Using the spin of an open shell in a 2-RDM bound: 6 electrons in 6 orbitals of SiC at 1.85 Å

SiC, with its nuclei 1.85 Å apart along z. We keep 6 electrons in 6 localized ROHF/cc-pVTZ orbitals of the triplet, and freeze the other 14. Filled in the mean field: 1 = s(Si), 2 = πx(Si–C). Half filled: 3 = sp(C), 4 = πy(Si–C). Empty: 5 = πy*(Si–C), 6 = πx*(Si–C).

H = Σ h_pq E_pq + ½ Σ (pq|rs)(E_pq E_rs − δ_qr E_ps), where E_pq = a_p†a_q + b_p†b_q, and a and b annihilate up and down electrons. Our bounds are for this finite model, defined by these rounded integrals, with h_pq = h_qp, (pq|rs) = (qp|rs) = (rs|pq) and all others zero. All energies are in millihartree.
h11 = −1956, h22 = −1926, h33 = −2067, h44 = −2022, h55 = −1696, h66 = −1786, h13 = 133, h26 = 165, h45 = 82
(11|11) = 427, (11|22) = 282, (11|33) = 240, (11|44) = 247, (11|55) = 351, (11|66) = 309, (22|22) = 365, (22|33) = 366, (22|44) = 366, (22|55) = 299, (22|66) = 358, (33|33) = 543, (33|44) = 443, (33|55) = 295, (33|66) = 375, (44|44) = 472, (44|55) = 314, (44|66) = 362, (55|55) = 352, (55|66) = 312, (66|66) = 374
(12|12) = 29, (13|13) = 25, (14|14) = 11, (15|15) = 68, (16|16) = 47, (23|23) = 18, (24|24) = 16, (25|25) = 10, (26|26) = 109, (34|34) = 29, (35|35) = 13, (36|36) = 23, (45|45) = 69, (46|46) = 12, (56|56) = 14
(11|13) = 33, (11|26) = 67, (11|45) = 49, (22|13) = −30, (22|26) = −54, (22|45) = −36, (33|13) = −61, (33|26) = −122, (33|45) = −97, (44|13) = −49, (44|26) = −102, (44|45) = −90, (55|13) = 1, (55|26) = 11, (55|45) = 14, (66|13) = −20, (66|26) = −49, (66|45) = −37
(12|16) = 35, (12|23) = −5, (12|36) = 4, (13|26) = 33, (13|45) = 23, (14|15) = 24, (14|34) = −7, (14|35) = 3, (15|34) = 1, (15|35) = 3, (16|23) = 3, (23|36) = −15, (24|46) = −9, (24|56) = 11, (25|46) = 8, (25|56) = 6, (26|45) = 69, (34|35) = −14, (46|56) = −3

How cheaply can we narrow the window on the energy E of the lowest triplet, and how much comes from its spin alone? The variational 2-RDM (two-electron reduced density matrix) lower bound, or bootstrap, is a semidefinite program. Its unknowns are the one- and two-body moments (expectation values), and it minimizes ⟨H⟩ under conditions that the true state meets. The moments that it finds, the minimizer, need not be those of any state. They can be taken real, and averaged over spin rotations and the changes of orbitals' signs that leave H unchanged. For an open shell, averaging over rotations makes the program smaller but the bound weaker. We start with the sum rules ⟨N⟩ = 6, ⟨E_pq N⟩ = 6⟨E_pq⟩ and ⟨S²⟩ = 2, and with ⟨O†O⟩ ≥ 0 for every O that removes two electrons (the P condition), adds two (Q) or moves one (G). Our plan from the start is to take the state with Sz = S in place of the average over rotations. In the first step we compare that with some cheap conditions, and then we set a target for the gap. At each later step we try further conditions, going on to larger ones, up to a limit, if none gains much. We shortlist them by their results, and from that list keep the cheapest that meets the target, or else the cheapest that gains at least three quarters as much as the best.

For orbital 1, say, α1 = a1†a1, β1 = b1†b1, α1′ = 1 − α1, n1 = E11, m1 = 2 − n1, q1 = n1 − 1, S1 is its spin, and z1, s1 and d1 project on zero, single and double occupation. A configuration lists the number of electrons in each orbital. The upper bound comes from a truncated configuration-interaction (CI) trial state, here CI in the configurations 221100, 201102, 211101, 211011, 021120, 221010, 122010, 112101, 122100, 021210, 021102 and 102012, at −7264.88. Its main configurations, with their weights rounded down, are 221100 88.0%, 201102 4.7%, 211101 2.8%, 211011 1.7%, 021120 0.71%, 221010 0.48%. We build several such states with the help of full CI, which is affordable here, and pick one with a small error. Full CI also guides the search, by showing how much is left to gain. Numbers are computed in floating point unless they are called proved. Proved bounds are rounded outwards. Unproved energies and gains can be off by 1 in their last digit, as we round them so that they add up. Working uses the printed numbers, an expectation value given without working uses the unrounded moments, and a 0 may be a small number rounded.

Step 1. P, Q and G give −7295.63, which leaves a gap of 30.75. We show a few of the moments, rounded, in units of 10⁻³. We mostly pick ones that differ a lot from the trial state's, or that a test below depends on.
moment | meaning | trial state | minimizer
m2 | holes in πx(Si–C) | 145 | 589
q4 | excess electrons in πy(Si–C) | −26 | 294
s4 | πy(Si–C) singly occupied | 971 | 675
z2 | πx(Si–C) empty | 48 | 28
m2n6 | holes in πx(Si–C) times electrons in πx*(Si–C) | 241 | 278
E54 | an electron from πy(Si–C) to πy*(Si–C) | 70 | 274
E62E54 | electrons from πx(Si–C) to πx*(Si–C) and from πy(Si–C) to πy*(Si–C) | −174 | −325
Against the trial state, the minimizer changes the terms of H that move no electrons by +55.7. Among the others, it saves most on moving an electron from πy(Si–C) to πy*(Si–C) (−43.1), then two electrons from πx(Si–C) and πy(Si–C) to πy*(Si–C) and πx*(Si–C) (−20.5).

In this step we search separately for inequalities that involve the total spin, and reserve up to two numbered tests for them, even if other kinds of test promise more. To find the other numbered tests, we scan thousands of simple inequalities at the minimizer, and pick a few that it breaks, favouring short ones with a large estimated gain. For contrast, we sometimes add one that it meets.

(1) While πy*(Si–C) holds one electron, the other orbitals have spin ½ or 3/2, to make 1 in all. Then S5·S = ½(S² + S5² − (S − S5)²) is 1 or −½. So S5·S ≥ −½ s5.
⟨S5·S⟩ = ⟨¾ s5 + S1·S5 + S2·S5 + S3·S5 + S4·S5 + S5·S6⟩ = ¾(134) + 5 + 9 + (−68) + (−75) + (−19) = −47.5
⟨½ s5 + S5·S⟩ = ½(134) + (−47.5) = 19.5, so it holds. The trial state gives 43.

(2) X = α2′ + β2′ − α6 takes integer values, so X(X − 1) ≥ 0.
⟨½X(X − 1)⟩ = ⟨α6 + α2′β2′ − α2′α6 − β2′α6⟩ = 72 + 28 − 71 − 68 = −39, which is impossible. The trial state gives 1.4.

(3) X = m2 − n6, or 2 less the electrons in πx(Si–C) and πx*(Si–C), takes integer values, so X² ≥ X.
⟨X⟩ = ⟨m2 − n6⟩ = 589 − 143 = 446
⟨X²⟩ = ⟨m2 + n6 + 2 z2 + 2 d6 − 2 m2n6⟩ = 589 + 143 + 2(28) + 2(54) − 2(278) = 340
⟨½X(X − 1)⟩ = ½(340) − ½(446) = −53, which is impossible. The trial state gives 4.3.

Erdahl's T1 condition is ⟨O†O + OO†⟩ ≥ 0 for any sum O of products of three annihilators. The three-body terms cancel. T2 is like T1, but for products of a creator followed by two annihilators. T2′ extends T2 by letting each of its two squares add its own single annihilators, on any of the same orbitals, to O. Braces limit O to some orbitals. Three sets in braces give the orbitals for each of O's three factors. We can ask that a few orbitals have a positive reduced density matrix, with only the electron numbers and spins that the other orbitals can complete. Its higher moments are new unknowns, shared with any other condition on those orbitals.
A condition's cost is its number of Lagrange multipliers: one for an equation or inequality, and r(r + 1)/2 for each spin block with r rows, which makes 2034 for P, Q and G. Its least eigenvalue is that of its matrix at the current minimizer, in the moments' units, with a row for each distinct product of operators. Its gain is the rise in the bound when we add it and solve again. A density matrix has a row for each allowed state. Higher moments are chosen to make the least eigenvalue as large as possible, even where kept conditions share them.
Instead of averaging over rotations, we can take the member |ψ⟩ of the multiplet with Sz = S. Its up and down moments are then separate unknowns, the sum rules say that N↑ − 4, N↓ − 2 and S₊ = Σ a_p†b_p annihilate it, and each block has one change in Sz instead of one spin.
To search for good orbitals for a type of condition, we estimate the gains of many choices, solve with up to three of the most promising, and list the best. Other candidates may just take the orbitals of a numbered test. In all we solve with 14 conditions, and list 8.
condition | cost | least eigenvalue | gain
(2) alone | 1 | – | 1.09
density matrix of {2,6} | 15 | −11 | 1.36
(2) for every choice of orbitals | 30 | – | 2.13
T1 on {2,4,5,6} | 220 | −46 | 5.37
T2 on {4,5}†{2,6}{4,5,6} | 308 | −29 | 2.14
density matrices of {1,2,3}, {1,3,4}, {3,4,5} and {4,5,6} | 412 | −3.1 | 7.08
T2′ on {4,5,6}†{2,6}{4,5,6} | 981 | −37 | 4.41
P, Q and G for Sz = S | 5772 | – | 19.72
Taking Sz = S gains most in this table, but we put a low cap on the others' cost. Adding all of T1 instead would gain 14.95 at a cost of 2695. As planned, we take Sz = S from now on, and the gap falls to 11.03. We set a target of 3.

Step 2. The unit is now 10⁻⁴.
moment | meaning | trial state | minimizer
m2 | holes in πx(Si–C) | 1454 | 4251
m1n6 | holes in s(Si) times electrons in πx*(Si–C) | 106 | 758
α2 − β2 | spin density of πx(Si–C) | 179 | 2694
α4 − β4 | spin density of πy(Si–C) | 9618 | 7058
S3·S4 | spin correlation of sp(C) and πy(Si–C) | 2405 | 1851

The negative eigenvalues of the whole T1 matrix, over spin orbitals, add up to −2693 in those units, with most weight on products of the orbitals 156 (13%), 126 (6%), 155 (5%) and 125 (5%). Those of T2 add up to −9168, led by 4†15 (3%), 6†26 (3%), 5†26 (3%) and 1†15 (3%).

(4) This tests the amplitude for moving a pair from πx(Si–C) to πx*(Si–C) with the T1 operators u = a1a5b5, v = a1a6b6 and w = a1a2b2, writing (u,v) for ⟨u†v + vu†⟩.
(u,u) = ⟨α1α5β5 + α1′α5′β5′⟩ = ⟨α1′ − α1′α5 − α1′β5 + α5β5⟩ = 265 − 238 − 219 + 191 = −1, which is already impossible
(v,v) = ⟨α1α6β6 + α1′α6′β6′⟩ = ⟨α1′ − α1′α6 − α1′β6 + α6β6⟩ = 265 − 210 − 146 + 466 = 375
(w,w) = ⟨α1α2β2 + α1′α2′β2′⟩ = ⟨1 − α1′ − α2′ − β2′ + α1′α2′ + α1′β2′ + α2′β2′⟩ = 10000 − 265 − 778 − 3472 + 77 + 193 + 592 = 6347
(u,v) = ⟨a6†b6†b5a5⟩ = 119
(u,w) = ⟨a5†b5†b2a2⟩ = −103
(v,w) = ⟨a6†b6†b2a2⟩ = −1591
For O = 4u − 4v − w, (O,O) = 16(−1) + 16(375) + 6347 − 32(119) − 8(−103) + 8(−1591) = −3381, which is impossible. The trial state gives 779. Mixing in 3381/4160 ≈ 81% of the trial state would repair it, so alone it can close at most that much of the gap.

(5) X = α3 + α6 − α2′ − β4 − β5 takes integer values, so X(X − 1) ≥ 0.
⟨½X(X − 1)⟩ = ⟨α2′ + β4 + β5 − α2′α3 + α2′β4 + α2′β5 − α2′α6 − α3β4 − α3β5 + α3α6 + β4β5 − β4α6 − β5α6⟩ = 778 + 2369 + 699 − 775 + 104 + 141 − 778 − 2330 − 689 + 878 + 0 − 266 − 252 = −121, which is impossible. The trial state gives 14.9.

Spin-resolved P, Q and G count only the part of O|ψ⟩ whose spin equals its Sz = M ≥ 0. With O′ = [S₊, O] and O″ = [S₊, O′], its squared norm is ⟨O†O⟩ − ⟨O′†O′⟩/(2M + 2) + ⟨O″†O″⟩/(2(2M + 2)(2M + 3)).
We solve with 16 conditions, and list 11.
condition | cost | least eigenvalue | gain
(4) alone | 1 | – | 0.39
(5) alone | 1 | – | 0.31
T1 on {1,2,6} | 92 | −87 | 0.67
T2 on {1,5} | 116 | −41 | 0.06
T1 on {1}{2,5,6}{2,5,6} | 168 | −119 | 1.10
density matrix of {1,2,6} | 205 | – | 1.39
T2′ on {1,5} | 216 | −42 | 0.07
T1 on {1}{2,4,5,6}{2,4,5,6} | 548 | −167 | 2.35
spin-resolved P | 906 | −6.3 | 0.02
spin-resolved Q | 906 | −13 | 0.06
spin-resolved G | 3960 | −62 | 0.61
We keep T1 on {1}{2,4,5,6}{2,4,5,6}, and the gap falls to 8.68.

Step 3.
moment | meaning | trial state | minimizer
m2 | holes in πx(Si–C) | 1454 | 4250
q4 | excess electrons in πy(Si–C) | −262 | 1748
α2 − β2 | spin density of πx(Si–C) | 179 | 2692
α4 − β4 | spin density of πy(Si–C) | 9618 | 7134
E62m2 | an electron from πx(Si–C) to πx*(Si–C), times holes in πx(Si–C) | 16 | −544

The negative eigenvalues of T1 add up to −1606, led by 156 (8%), 133 (6%), 126 (5%) and 445 (5%). Those of T2 add up to −5940, led by 6†26 (3%), 1†13 (3%), 1†15 (2%) and 3†24 (2%).

(6) This tests the amplitude for moving an electron from πx(Si–C) to πx*(Si–C) with the T1 operators u = a2b2a6 and v = a2a6b6.
(u,u) = ⟨α2β2α6 + α2′β2′α6′⟩ = ⟨α6 + α2′β2′ − α2′α6 − β2′α6⟩ = 939 + 593 − 779 − 796 = −43, which is already impossible
(v,v) = ⟨α2α6β6 + α2′α6′β6′⟩ = ⟨α2′ − α2′α6 − α2′β6 + α6β6⟩ = 779 − 779 − 396 + 444 = 48
(u,v) = ⟨b6†b2α2′ − b6†b2α6⟩ = 142 − 187 = −45
For O = 2u + v, (O,O) = 4(−43) + 48 + 4(−45) = −304, which is impossible. The trial state gives 71. So alone it can close at most 304/375 ≈ 81% of the gap.

(7) X = α4 + β4 + α5 − 1 takes integer values, so X(X − 1) ≥ 0.
⟨½X(X − 1)⟩ = ⟨1 − α4 − β4 − α5 + α4β4 + α4α5 + β4α5⟩ = 10000 − 9441 − 2307 − 743 + 2025 + 184 + 234 = −48, which is impossible. The trial state gives 23.9.

We solve with 26 conditions, and list 12. From a long list like this one we also drop some at random, but never the best of all.
condition | cost | least eigenvalue | gain
(6) alone | 1 | – | 0.08
(7) for every choice of orbitals | 30 | – | 0.05
(6) for every choice of orbitals | 30 | – | 0.19
density matrix of {1,2,6} | 205 | – | 0.45
T1 on {2,4,5,6} | 620 | −85 | 1.20
spin-resolved P | 906 | −11 | 0.01
spin-resolved Q | 906 | −13 | 0.11
T2′ on {3}†{2,5,6}{2,4,5,6} | 1034 | −46 | 0.24
T2 on {3,4,5} | 1422 | −40 | 0.07
T1 on {2,3,4,5,6} | 2660 | −91 | 1.56
T2 on {1,3}†{2,6}{1,2,3,4,5,6} | 3764 | −69 | 0.72
spin-resolved G | 3960 | −85 | 0.63
We keep T1 on {2,4,5,6}, and the gap falls to 7.48.

Step 4.
moment | meaning | trial state | minimizer
s4 | πy(Si–C) singly occupied | 9706 | 8026
m1n6 | holes in s(Si) times electrons in πx*(Si–C) | 106 | 444
α2 − β2 | spin density of πx(Si–C) | 179 | 2102
α4 − β4 | spin density of πy(Si–C) | 9618 | 7658
E54 | an electron from πy(Si–C) to πy*(Si–C) | 696 | 1652
Against the trial state, the minimizer changes the terms of H that move no electrons by +28.6. Among the others, it saves most on moving an electron from πy(Si–C) to πy*(Si–C) (−19.5), then two electrons from πx(Si–C) and πy(Si–C) to πy*(Si–C) and πx*(Si–C) (−7.6).

The negative eigenvalues of T1 add up to −1150, led by 156 (10%), 234 (6%), 133 (6%) and 136 (5%). Those of T2 add up to −5076, led by 1†13 (3%), 1†16 (3%), 1†15 (3%) and 6†26 (2%).

(8) This tests the amplitude for moving two electrons from πx(Si–C) and πy(Si–C) to πy*(Si–C) and πx*(Si–C) with the T1 operators u = b1a5a6, v = a2b3a5, w = b1a2a4 and x = b3a5a6.
(u,u) = ⟨β1α5α6 + β1′α5′α6′⟩ = ⟨β1′ − β1′α5 − β1′α6 + α5α6⟩ = 134
(v,v) = ⟨α2β3α5 + α2′β3′α5′⟩ = ⟨α2′ − α2′β3 − α2′α5 + β3α5⟩ = 725
(w,w) = ⟨β1α2α4 + β1′α2′α4′⟩ = ⟨α4 + β1′α2′ − β1′α4 − α2′α4⟩ = 8643
(x,x) = ⟨β3α5α6 + β3′α5′α6′⟩ = ⟨1 − β3 − α5 − α6 + β3α5 + β3α6 + α5α6⟩ = 8612
(u,v) = ⟨a6†b1†b3a2⟩ = 287
(u,w) = ⟨a5†a6†a4a2⟩ = 909
(u,x) = ⟨−b3†b1 + b3†b1α5 + b3†b1α6⟩ = 773
(v,w) = ⟨−a5†b3†b1a4⟩ = 973
(v,x) = ⟨−a6†a2 + a6†a2β3 + a6†a2α5⟩ = 1163
(w,x) = 0
For O = 20u − 3v − 2w − x, (O,O) = 400(134) + 9(725) + 4(8643) + 8612 − 120(287) − 80(909) − 40(773) + 12(973) + 6(1163) + 4(0) = −16117, which is impossible. The trial state gives 3142.

We solve with 16 conditions, and list 12.
condition | cost | least eigenvalue | gain
(8) with any coefficients | 10 | −43 | 0.12
T1 on {1,2,3,6} | 620 | −48 | 0.34
spin-resolved P | 906 | −7.0 | 0.01
spin-resolved Q | 906 | −9.1 | 0.11
T2 on {1,3,6} | 1422 | −25 | 0.05
T1 on {2,5}{1,2,3}{3,4,6} | 2162 | −46 | 0.28
T1 on {2,3,4,5,6} | 2660 | −38 | 0.36
spin-resolved G | 3960 | −55 | 0.37
T2 on {1,3,4,5} | 8432 | −77 | 0.68
all of T1 | 8610 | −69 | 2.08
T2′ on {1,3,4,5} | 9912 | −78 | 0.72
T2 on {1,3,4,5}†{2,6}{1,3,4,5} | 10368 | −102 | 1.16
We keep all of T1, and the gap falls to 5.40.

Step 5.
moment | meaning | trial state | minimizer
s4 | πy(Si–C) singly occupied | 9706 | 8211
z1 | s(Si) empty | 102 | 165
α2 − β2 | spin density of πx(Si–C) | 179 | 1909
α4 − β4 | spin density of πy(Si–C) | 9618 | 7878
E54 | an electron from πy(Si–C) to πy*(Si–C) | 696 | 1487

The negative eigenvalues of T2 add up to −1264, led by 1†13 (7%), 6†26 (5%), 1†12 (5%) and 1†16 (5%).

(9) The spin of πy*(Si–C) can couple to s(Si) only while that holds one electron, and S1·S5 is −¾ in a singlet and ¼ in a triplet. So S1·S5 ≤ ¼ s1.
⟨¼ s1 − S1·S5⟩ = ¼(126) − 23 = 8.5, so it holds. The trial state gives 15.3.

(10) X = α1′ + β3 − β1′ takes integer values, so X(X − 1) ≥ 0.
⟨½X(X − 1)⟩ = ⟨β1′ − α1′β1′ + α1′β3 − β1′β3⟩ = 290 − 165 + 30 − 174 = −19, which is impossible. The trial state gives 0.6.

We solve with 13 conditions, and list 11.
condition | cost | least eigenvalue | gain
(10) alone | 1 | – | 0.03
density matrix of {1,3} | 26 | – | 0.05
density matrix of {1,3,6} | 205 | – | 0.15
spin-resolved P | 906 | 0 | 0.00
spin-resolved Q | 906 | −5.0 | 0.05
T2 on {1,3}†{1,3}{2,4,5,6} | 2624 | −29 | 0.33
spin-resolved G | 3960 | −25 | 0.24
T2 on {1,2,3,6} | 8432 | −32 | 0.32
T2′ on {2,4,5,6} | 9912 | −50 | 0.37
T2 on {1,3,4,5}†{2,6}{1,3,4,5} | 10368 | −30 | 0.31
T2 on {1,3,4,5,6}†{1,2,3,4,5,6}{1,2,3,4,5,6} | 70980 | −61 | 0.95
We keep T2 on {1,3,4,5,6}†{1,2,3,4,5,6}{1,2,3,4,5,6}, and the gap falls to 4.45.

We stop here, as the conditions have grown too costly.

The bound falls short of the target. All three spin-resolved conditions, in place of our additions, would leave 10.35. Leaving out each addition in turn would lose 0.00, 0.00, 0.56 and 0.95. For comparison, P, Q and G for Sz = S would leave 5.40 with all of T1 at a cost of 8610, or 2.88 with all of T2′ at a cost of 109632.

For the conditions that we kept, the Lagrange multipliers write H as a constant plus terms with nonnegative expectation values (a sum-of-squares certificate, too long to print). Rounding them and the trial state, checking in exact arithmetic and rounding the result outwards proves −7269.34 ≤ E ≤ −7264.88.
Evaluating the certificate in the trial state shows where the remaining gap is, rounded so as to add up: 0.34 in P, 0.98 in Q, 1.78 in G, 0.72 in all of T1 and 0.63 in T2 on {1,3,4,5,6}†{1,2,3,4,5,6}{1,2,3,4,5,6}. The other conditions have under 0.01 each. Full CI gives −7266.99, so 2.11 of the gap is the trial state's own error.